The ground-state spin of Mn₇ as a ring of 6 with one edge capped

Sites 1, 2, 3, 6, 7 are Mn²⁺ (s = 5/2); sites 4, 5 are Mn³⁺ (s = 2). H = Σ J Sᵢ·Sⱼ over 8 bonds (model values, cm⁻¹):
J = 20 on 4–5
J = 6 on 1–7, 2–7, 3–4, 5–6
J = 4 on 1–6, 2–3
J = 1 on 1–2
Without diagonalizing, which total spin from 1/2 to 33/2 has the least energy E(S)? M is the total Sᶻ.

Bounds are rounded outwards (lower ones down, upper ones up) unless marked “about”. Differences and the percentage come from the printed bounds.

Lieb–Mattis fails on the loop 1–2–7–1, with its 3 antiferromagnetic bonds. A best collinear state turns 3, 5, 7 down and frustrates 1–2, 1–6, for an energy −271.25 + 2×31.25 = −208.75 and |M| = 5/2.

S(A) sums the spins on the sites A, and a ⊗ b → c gives the sizes of two spins and of their sum. In a coupled state Sᵢ acts as gᵢS(A) (projection theorem), with g = 1 at first. Joining A to B adds the energy K times the product S(A)·S(B), where K = Σ J gᵢgⱼ over the bonds between them:
  Align S(1,2) to 5: g = 1/2, inner bonds 1×6.25 = 6.25.
  Align S(3,5) to 9/2: g = 4/9 for s = 2 and 5/9 for s = 5/2.
  S(3,5) with S₄, 9/2 ⊗ 2 → 5/2: product (8.75 − 24.75 − 6)/2 = −11, K = 6×(5/9) + 20×(4/9) = 110/9, energy −1210/9; g scales by (24.75 − 11)/8.75 = 11/7 and −4/7.
  S(3,4,5) with S₆, 5/2 ⊗ 5/2 → 2: product (6 − 8.75 − 8.75)/2 = −5.75, K = 6×(44/63) = 88/21, energy −506/21; g scales by 1/2 and 1/2.
  S(1,2) with S₇, 5 ⊗ 5/2 → 5/2: product (8.75 − 30 − 8.75)/2 = −15, K = 2×6×(1/2) = 6, energy −90; g scales by (30 − 15)/8.75 = 12/7 and −5/7.
  S(1,2,7) with S(3,4,5,6), 5/2 ⊗ 2 → 1/2: product (0.75 − 8.75 − 6)/2 = −7, K = 4×(1/2)×(6/7) + 4×(55/126)×(6/7) = 472/147, energy −472/21.
So min E ≤ 6.25 − 1210/9 − 506/21 − 90 − 472/21 < −264.76, with S = 1/2. A matrix-product state certifies E(1/2) ≤ −292.7. Any sector with a lower bound above that is out.

Split H − 27M into solvable pieces, whose minima add up to a lower bound. M′ is a piece's own M:
  4 S₁·S₆ − 12M′ is least at 5/2 ⊗ 5/2 → 2: 4×(−5.75) − 12×2 = −47; likewise S₂·S₃
  5 S₁·S₇ − 12M′ is least at 5/2 ⊗ 5/2 → 2: 5×(−5.75) − 12×2 = −52.75; likewise S₂·S₇
  6 S₃·S₄ − 15M′ is least at 5/2 ⊗ 2 → 3/2: 6×(−5.5) − 15×(3/2) = −55.5; likewise S₅·S₆
  20 S₄·S₅ − 12M′ is least at 2 ⊗ 2 → 0: 20×(−6) − 12×0 = −120
  0.5 S(1,2,7)² − 3M′ is least at spin 5/2: 0.5×8.75 − 3×(5/2) = −3.125
Bonds in several pieces get their full J: 5 + 1 = 6 on 1–7 (and bonds equivalent by symmetry). The pieces' fields total 2×12 + 3 = 27 on 1, 2, 7; 15 + 12 = 27 on 3, 4, 5, 6. Subtract the squares' s(s+1) terms, 13.125. The sum is −2×47 − 2×52.75 − 2×55.5 − 120 − 3.125 − 13.125 = −446.75, so at M = S, E(S) ≥ −446.75 + 27S. That reaches −292.7 at S ≈ 5.71, and excludes S ≥ 13/2.

A moment bound minimizes ⟨H⟩ requiring only ⟨O†O⟩ ≥ 0 for spin polynomials O of a given degree (at degree 3, scalars and vectors on connected sites), and that S² acts as S(S+1) in the moments used. Optimality adds two facts about a sector's lowest state: ⟨[H, Sᵢ·Sⱼ×Sₖ]⟩ = 0, and ⟨[O, [H, O]]⟩ ≥ 0 for O = Σ c Sᵢ·Sⱼ. Certified bounds on E(S) (costs are for S = 1/2), with a dash where one wasn't run:
S | multiplets | degree 1 (12 moments, <0.1 s) ≥ | degree 2 (135, <0.1 s) ≥ | + optimality (135, 0.1 s) ≥ | + degree 3 (429, 0.3 s) ≥ | trial ≤
1/2 | 835 | −343.46 | −294.07 | −293.87 | −292.90 | −292.70
3/2 | 1560 | −338.96 | −290.96 | −290.68 | −289.44 | −288.58
5/2 | 2085 | −331.43 | −284.02 | – | – | –
7/2 | 2360 | −320.85 | −274.10 | – | – | –
9/2 | 2385 | −307.16 | −261.03 | – | – | –
11/2 | 2200 | −290.30 | −244.53 | – | – | –
The spins not listed are already excluded.

Degree 1 removes S = 11/2; degree 2 removes S = 3/2 to 9/2. E(1/2) is enclosed to 0.2 cm⁻¹ (0.068% of 292.7). So the ground state has S = 1/2, and not the collinear 5/2. The lowest level of another spin lies between −289.44 + 292.7 = 3.26 and −288.58 + 292.9 = 4.32 cm⁻¹ higher. In H − hM, no higher spin crosses before h = 3.26 cm⁻¹, about 3.5 T at g = 2 (0.9337 cm⁻¹ per tesla).

Uncertified, symmetrized ⟨Sᵢ·Sⱼ⟩ at S = 1/2 in the last relaxation (trial state in brackets), for one bond of each symmetry class: 3.44 (3.45) on 1–2, −6.67 (−6.67) on 1–6, −6.69 (−6.68) on 1–7, −4.82 (−4.81) on 3–4, −5.25 (−5.24) on 4–5.